Density-matrix bounds for trioxidane (HOOOH) as its O–H bonds stretch, (8e, 8o)

The model geometry is C2, with these bond lengths in Å: O1–O2, O2–O3 1.40; O1–H1, O3–H2 0.97. Angles: O3–O2–O1 108°, H1–O1–O2 103°. Dihedral: O3–O2–O1–H1 82°. From there O1–H1 and O3–H2 are set to r = 0.8, 0.97, 1.2, 1.4, 1.6, 1.9 and 2.4 Å, the pieces moving rigidly. At each point H is the Coulomb Hamiltonian of 8 electrons in the 8 natural orbitals of a ¹A CASSCF/cc-pVDZ solution, with 9 inner orbitals (5 a, 4 b) kept full. This finite model is defined by its integrals in double precision, and its lower bounds say nothing about the continuum.

Orbitals at 0.97 Å (C2 labels; main atomic weights):
1 (a): σ(O–H); O1/O3 2p 66%, H 1s 28%
2 (b): σ(O–H); O1/O3 2p 64%, H 1s 30%
3 (a): σ(O–O); O2 2p 54%, O1/O3 2p 43%
4 (b): σ(O–O); O1/O3 2p 55%, O2 2p 43%
5 (a): σ*(O–O); O1/O3 2p 47%, O2 2p 33%
6 (b): σ*(O–O); O2 2p 50%, O1/O3 2p 40%
7 (b): σ*(O–H); H 1s 61%, O1/O3 2p 23%
8 (a): σ*(O–H); H 1s 58%, O1/O3 2p 22%, non-valence 12%

E(r) is H's lowest singlet eigenvalue, in millihartree (mEh) from −225.557 hartree. The correlation energy will mean its depth below the restricted Hartree–Fock solution of H that is reached from Φ, the closed-shell determinant of these orbitals with most weight in that state. How do the lower bounds hold up along this path, and do MP2 or coupled cluster fall below them?

Energy bounds are rounded outwards (lower ones down, upper ones up), and MP2, CCSD and CCSD(T) energies towards E. The bounds' gaps, and the percentages that follow, come from the printed numbers.

⟨H⟩ is linear in the one- and two-electron density matrices (the moments), so its minimum under conditions that every state obeys is a lower bound, here certified in interval arithmetic. The minimizing moments are called the optimum. With annihilators a, occupations n = a†a and their total N, ⟨B†B⟩ ≥ 0 for any linear combination B of monomials aa (D), a†a† (Q) or a†a (G). For aaa (T1) or a†aa (T2), the three-electron terms cancel in ⟨B†B + BB†⟩ ≥ 0. The moments are spin-invariant, and obey the sum rules ⟨X(N − 8)⟩ = ⟨XS_z⟩ = 0 for X = 1 or a†a.

Full CI gives the trial state Ψ (¹A), which is numerically exact, so the gaps below are the lower bounds' own slack.
r | natural occupations | weight of Φ | correlation energy | E ≤
0.8 Å | 1.99 1.99 1.94 1.94 0.06 0.05 0.01 0.01 | 0.93 | 134 | −63.748
0.97 Å | 1.98 1.98 1.94 1.94 0.06 0.05 0.02 0.02 | 0.92 | 149 | −148.382
1.2 Å | 1.95 1.95 1.94 1.94 0.07 0.06 0.05 0.05 | 0.89 | 176 | −96.060
1.4 Å | 1.94 1.94 1.90 1.89 0.11 0.10 0.07 0.06 | 0.84 | 208 | −23.449
1.6 Å | 1.94 1.93 1.81 1.80 0.20 0.19 0.07 0.06 | 0.76 | 249 | 36.832
1.9 Å | 1.94 1.93 1.64 1.59 0.41 0.37 0.07 0.06 | 0.61 | 323 | 92.550
2.4 Å | 1.93 1.93 1.39 1.17 0.83 0.61 0.07 0.06 | 0.34 | 447 | 124.119

Lower bounds, with each gap as a share of the correlation energy:
r | DQ | DQG | DQG+T1 | DQG+T1+T2
0.8 Å | −627 (420%) | −70.47 (5.0%) | −65.527 (1.3%) | −64.066 (0.24%)
0.97 Å | −1352 (808%) | −156.35 (5.3%) | −150.70 (1.6%) | −148.854 (0.32%)
1.2 Å | −1828 (984%) | −106.08 (5.7%) | −99.49 (1.9%) | −96.833 (0.44%)
1.4 Å | −1996 (948%) | −35.42 (5.8%) | −28.01 (2.2%) | −24.466 (0.49%)
1.6 Å | −2051 (838%) | 23.29 (5.4%) | 31.33 (2.2%) | 35.685 (0.46%)
1.9 Å | −2055 (665%) | 77.32 (4.7%) | 86.69 (1.8%) | 91.344 (0.37%)
2.4 Å | −2036 (483%) | 107.25 (3.8%) | 118.19 (1.3%) | 122.451 (0.37%)
mean seconds | 0.2 | 0.3 | 0.7 | 5.1

Next is the DQG optimum, uncertified. An eigenvalue is the least value of a condition's mean square over B with coefficients of norm 1 (– if above −10⁻⁵). At 2.4 Å another singlet is so close that the optimum may resemble a mixture of states.
r | DQG gap | largest difference from Ψ's occupations | T1 eigenvalue | T2 eigenvalue | gap closed by T1
0.8 Å | 6.722 | 0.0070 | −0.0052 | −0.0080 | 74%
0.97 Å | 7.968 | 0.0078 | −0.0064 | −0.013 | 71%
1.2 Å | 10.02 | 0.0080 | −0.013 | −0.031 | 66%
1.4 Å | 11.971 | 0.012 | −0.014 | −0.042 | 62%
1.6 Å | 13.542 | 0.014 | −0.017 | −0.033 | 59%
1.9 Å | 15.23 | 0.025 | −0.024 | −0.042 | 62%
2.4 Å | 16.869 | 0.057 | −0.037 | −0.061 | 65%

At 0.97 Å, Ψ has the leading weights |22220000⟩ 0.921, |22111100⟩ 0.023, |22022000⟩ 0.012 (digits are occupations of that point's natural orbitals, in order). The DQG optimum violates T1, for example on orbitals 4 [σ(O–O)] and 5, 6 [σ*(O–O)]. Take B₁ = a₅↓a₅↑a₄↑ and B₂ = a₆↓a₆↑a₄↑ (braces are anticommutators).
rounded mean of | Ψ | DQG
{B₁†, B₁} = n₄↑n₅↑n₅↓ + (1−n₄↑)(1−n₅↑)(1−n₅↓) = 1 − n₄↑ − n₅↑ − n₅↓ + n₄↑n₅↑ + n₄↑n₅↓ + n₅↑n₅↓ | 0.0228 | 0.0287
{B₂†, B₂} = n₄↑n₆↑n₆↓ + (1−n₄↑)(1−n₆↑)(1−n₆↓) | 0.0083 | 0.0011
{B₁†, B₂} = [n₄↑ + (1−n₄↑)]a†₅↑a†₅↓a₆↓a₆↑ = a†₅↑a†₅↓a₆↓a₆↑ | 0.0116 | 0.0121
In the last column the cross term's size exceeds the Cauchy–Schwarz limit √(0.0287×0.0011) = 0.0056. For B = B₁ − 2B₂, ⟨B†B + BB†⟩ = 0.0287 + 4×0.0011 − 4×0.0121 = −0.0153, against 0.0096 in Ψ. Alone, this 2×2 block gives E ≥ −156.22, closing 1.6% of the gap.

That optimum also violates T2, for example on orbitals 3, 4 [σ(O–O)] and 6 [σ*(O–O)]. Take B₁ = a†₄↓a₆↑a₃↑ and B₂ = a†₃↓a₆↑a₄↑.
rounded mean of | Ψ | DQG
{B₁†, B₁} = n₃↑(1−n₄↓)n₆↑ + (1−n₃↑)n₄↓(1−n₆↑) = n₄↓ − n₃↑n₄↓ + n₃↑n₆↑ − n₄↓n₆↑ | 0.0229 | 0.0299
{B₂†, B₂} = (1−n₃↓)n₄↑n₆↑ + n₃↓(1−n₄↑)(1−n₆↑) | 0.0083 | 0.0005
{B₁†, B₂} = −[n₆↑ + (1−n₆↑)]a†₃↑a†₃↓a₄↓a₄↑ = −a†₃↑a†₃↓a₄↓a₄↑ | −0.0118 | −0.0115
In the last column the cross term's size exceeds the Cauchy–Schwarz limit √(0.0299×0.0005) = 0.0039. For B = B₁ + 2B₂, ⟨B†B + BB†⟩ = 0.0299 + 4×0.0005 − 4×0.0115 = −0.0141, against 0.0089 in Ψ. Alone, this 2×2 block gives E ≥ −156.26, closing 1.1% of the gap.

At 2.4 Å, where the DQG gap is largest in mEh, Ψ has the leading weights |22220000⟩ 0.344, |22111100⟩ 0.216, |22202000⟩ 0.194. The DQG optimum violates T1, for example on orbitals 3 [σ(O–H)] and 5, 6 [σ*(O–H)]. Take B₁ = a₅↓a₅↑a₃↑ and B₂ = a₆↓a₆↑a₃↑.
rounded mean of | Ψ | DQG
{B₁†, B₁} = n₃↑n₅↑n₅↓ + (1−n₃↑)(1−n₅↑)(1−n₅↓) = 1 − n₃↑ − n₅↑ − n₅↓ + n₃↑n₅↑ + n₃↑n₅↓ + n₅↑n₅↓ | 0.305 | 0.290
{B₂†, B₂} = n₃↑n₆↑n₆↓ + (1−n₃↑)(1−n₆↑)(1−n₆↓) | 0.006 | 0.003
{B₁†, B₂} = [n₃↑ + (1−n₃↑)]a†₅↑a†₅↓a₆↓a₆↑ = a†₅↑a†₅↓a₆↓a₆↑ | 0.036 | 0.081
In the last column the cross term's size exceeds the Cauchy–Schwarz limit √(0.290×0.003) = 0.029. For B = B₁ − 3B₂, ⟨B†B + BB†⟩ = 0.290 + 9×0.003 − 6×0.081 = −0.169, against 0.143 in Ψ. Alone, this 2×2 block gives E ≥ 107.33, closing 0.5% of the gap.

That optimum also violates T2, for example on orbitals 3 [σ(O–H)] and 5, 6 [σ*(O–H)]. Take B₁ = a†₆↓a₅↑a₃↑ and B₂ = a†₅↓a₆↑a₃↑.
rounded mean of | Ψ | DQG
{B₁†, B₁} = n₃↑n₅↑(1−n₆↓) + (1−n₃↑)(1−n₅↑)n₆↓ = n₆↓ + n₃↑n₅↑ − n₃↑n₆↓ − n₅↑n₆↓ | 0.304 | 0.296
{B₂†, B₂} = n₃↑(1−n₅↓)n₆↑ + (1−n₃↑)n₅↓(1−n₆↑) | 0.007 | 0.001
{B₁†, B₂} = −[n₃↑ + (1−n₃↑)]a†₅↑a†₅↓a₆↓a₆↑ = −a†₅↑a†₅↓a₆↓a₆↑ | −0.036 | −0.081
In the last column the cross term's size exceeds the Cauchy–Schwarz limit √(0.296×0.001) = 0.017. For B = B₁ + 3B₂, ⟨B†B + BB†⟩ = 0.296 + 9×0.001 − 6×0.081 = −0.181, against 0.151 in Ψ. Alone, this 2×2 block gives E ≥ 107.33, closing 0.5% of the gap.

MP2, CCSD (iterated from the CISD amplitudes) and CCSD(T) are floating-point values for the same H, on the restricted Hartree–Fock solution that Φ relaxes to. A value below a lower bound is marked with the first rung that shows it. Unmarked values lie above E.
r | HOMO–LUMO gap (hartree) | MP2 | CCSD | CCSD(T)
0.8 Å | 1.10 | −30.1 | −63.16 | −63.45
0.97 Å | 1.09 | −110.1 | −147.64 | −147.99
1.2 Å | 1.02 | −47.8 | −94.98 | −95.42
1.4 Å | 0.77 | 39.0 | −21.95 | −22.55
1.6 Å | 0.57 | 119.3 | 38.75 | 37.93
1.9 Å | 0.40 | 210.8 | 94.9 | 93.31
2.4 Å | 0.23 | 291.6 | 94.0 < DQG | 88.1 < DQG
CCSD is below this H's exact energy at 2.4 Å, by at least 122.451 − 94.0 = 28.451 mEh (6.4% of the correlation energy). CCSD(T) is below this H's exact energy at 2.4 Å, by at least 122.451 − 88.1 = 34.351 mEh (7.7% of the correlation energy).

One point's lower bound and another's upper bound enclose E(2.4 Å) − E(0.97 Å), which the trial energies put at 272.501.
conditions | at least | at most | width over that
DQG | 107.25 − (−148.382) = 255.632 | 124.119 − (−156.35) = 280.469 | 9.1%
DQG+T1 | 118.19 − (−148.382) = 266.572 | 124.119 − (−150.70) = 274.819 | 3.0%
DQG+T1+T2 | 122.451 − (−148.382) = 270.833 | 124.119 − (−148.854) = 272.973 | 0.79%
DQG proves that 0.97 Å is the lowest of these points in this orbital space, whereas DQ cannot rule out 0.8 Å, 1.2 Å, 1.4 Å, 1.6 Å, 1.9 Å or 2.4 Å.